Rabi model: which of two sectors lies lower

A doublet (σz = ±1, σ₊ = σ₋† = |↑⟩⟨↓|) couples to an untruncated oscillator a. In units of a's quantum,
H = a†a + 0.5σz + 0.2(a + a†)(σ₊ + σ₋).
E₁ is the lowest energy among the states that H connects to |0,↓⟩ (no quanta), and E₂ the same for |0,↑⟩. Enclose E₂ − E₁.

Bounds, which may include a small safety margin, are rounded outwards (lower ones down, upper ones up), and pivots are rounded down. Gaps come from the printed numbers.

First sector. aσ₊ annihilates |0,↓⟩, and a†σ₊ and a†σ₋ alternately generate |0,↓⟩, |1,↑⟩, |2,↓⟩, |3,↑⟩, |4,↓⟩, …. In this chain d(n) = ⟨n|H|n⟩ and β(n) = ⟨n−1|H|n⟩², counting sites from 0.
|2j,↓⟩: d(2j) = 2j − 0.5, β(2j) = 0.04(2j).
|2j+1,↑⟩: d(2j+1) = (2j+1) + 0.5 = 2j + 1.5, β(2j+1) = 0.04(2j+1).
Thus d = −0.5, 1.5, 1.5, 3.5, 3.5, 5.5, 5.5, 7.5, … and β = 0, 0.04, 0.08, 0.12, 0.16, 0.2, 0.24, 0.28, ….

Second sector. aσ₋ annihilates |0,↑⟩, and a†σ₋ and a†σ₊ alternately generate |0,↑⟩, |1,↓⟩, |2,↑⟩, |3,↓⟩, |4,↑⟩, ….
|2j,↑⟩: d(2j) = 2j + 0.5, β(2j) = 0.04(2j).
|2j+1,↓⟩: d(2j+1) = (2j+1) − 0.5 = 2j + 0.5, β(2j+1) = 0.04(2j+1).
Thus d = 0.5, 0.5, 2.5, 2.5, 4.5, 4.5, 6.5, 6.5, … and β = 0, 0.04, 0.08, 0.12, 0.16, 0.2, 0.24, 0.28, ….

In the first sector, ψ = (10, −1) has Σψ² = 101 and Σdψ² = −50 + 1.5 = −48.5, and the links subtract 2(10√0.04) ≥ 4, so ⟨H⟩ ≤ (−48.5 − 4)/101 ≤ −0.519. For any weight q > 0, a link can lower the energy by at most qψ(n)² + (β/q)ψ(n−1)², by a completed square. So H ≥ diag R, with R(n) = d(n) − q(n) − β(n+1)/q(n+1) and q(0) = 0. In the second sector, q(2j) = 0.64(2j) and q(2j+1) = 0.64(2j+1) give
R(2j) = 2j + 0.5 − 0.64(2j) − 0.0625 = 0.72j + 0.4375,
R(2j+1) = 2j + 0.5 − 0.64(2j+1) − 0.0625 = 0.72j − 0.2025.
Beyond site 3, R(n) ≥ R(5) = 1.2375 ≥ x = 0.28, so there the pivots of H − x, eliminated inwards by p(n) = d(n) − x − β(n+1)/p(n+1), are at least q(n). From q(4) = 2.56, rounding down:
p(3): 2.22 − 0.16/2.56 → 2.157
p(2): 2.22 − 0.12/2.157 → 2.164
p(1): 0.22 − 0.08/2.164 → 0.183
p(0): 0.22 − 0.04/0.183 → 0.001
All are positive, so E₂ ≥ 0.28 > −0.519 ≥ E₁.

Conversely, for E₂, ψ = (18, −20, 3) has Σψ² = 733 and Σdψ² = 162 + 200 + 22.5 = 384.5, and the links subtract 2(360√0.04 + 60√0.08) ≥ 177.94, so ⟨H⟩ ≤ (384.5 − 177.94)/733 ≤ 0.282. For E₁, q(2j) = 0.8(2j) and q(2j+1) = 0.8(2j+1) give
R(2j) = 2j − 0.5 − 0.8(2j) − 0.05 = 0.4j − 0.55,
R(2j+1) = 2j + 1.5 − 0.8(2j+1) − 0.05 = 0.4j + 0.65.
Beyond site 3, R(n) ≥ R(4) = 0.25 ≥ x = −0.522, and from q(4) = 3.2:
p(3): 4.022 − 0.16/3.2 → 3.972
p(2): 2.022 − 0.12/3.972 → 1.991
p(1): 2.022 − 0.08/1.991 → 1.981
p(0): 0.022 − 0.04/1.981 → 0.001
Hence 0.799 ≤ E₂ − E₁ ≤ 0.282 + 0.522 = 0.804.

With more digits, and the two gaps' sum relative to the splitting of about 0.801:
last site kept | E₁ | E₂ | both gaps/splitting | decided | time
1 | [−0.52031, −0.51980] | [0.266, 0.301] | 0.044 | yes | 7 ms
2 | [−0.520207, −0.520195] | [0.28059, 0.28117] | 7.4e-4 | yes | 6 ms
3 | [−0.520202015, −0.520201938] | [0.280660, 0.280676] | 2.0e-5 | yes | 6 ms
So 0.800861 ≤ E₂ − E₁ ≤ 0.800879 from the last row, against 1 without the coupling. The last row's upper states have ⟨a†a⟩ ≈ 0.0105 and ⟨σz⟩ ≈ −0.980, against ⟨a†a⟩ ≈ 0.560 and ⟨σz⟩ ≈ −0.082 (uncertified).

With the couplings scaled by λ:
λ | E₂ − E₁
0.25 | [0.950, 0.951]
0.5 | [0.900, 0.901]
0.75 | [0.850, 0.851]
1 | [0.800, 0.801]
1.25 | [0.751, 0.752]
1.5 | [0.702, 0.703]
2 | [0.606, 0.607]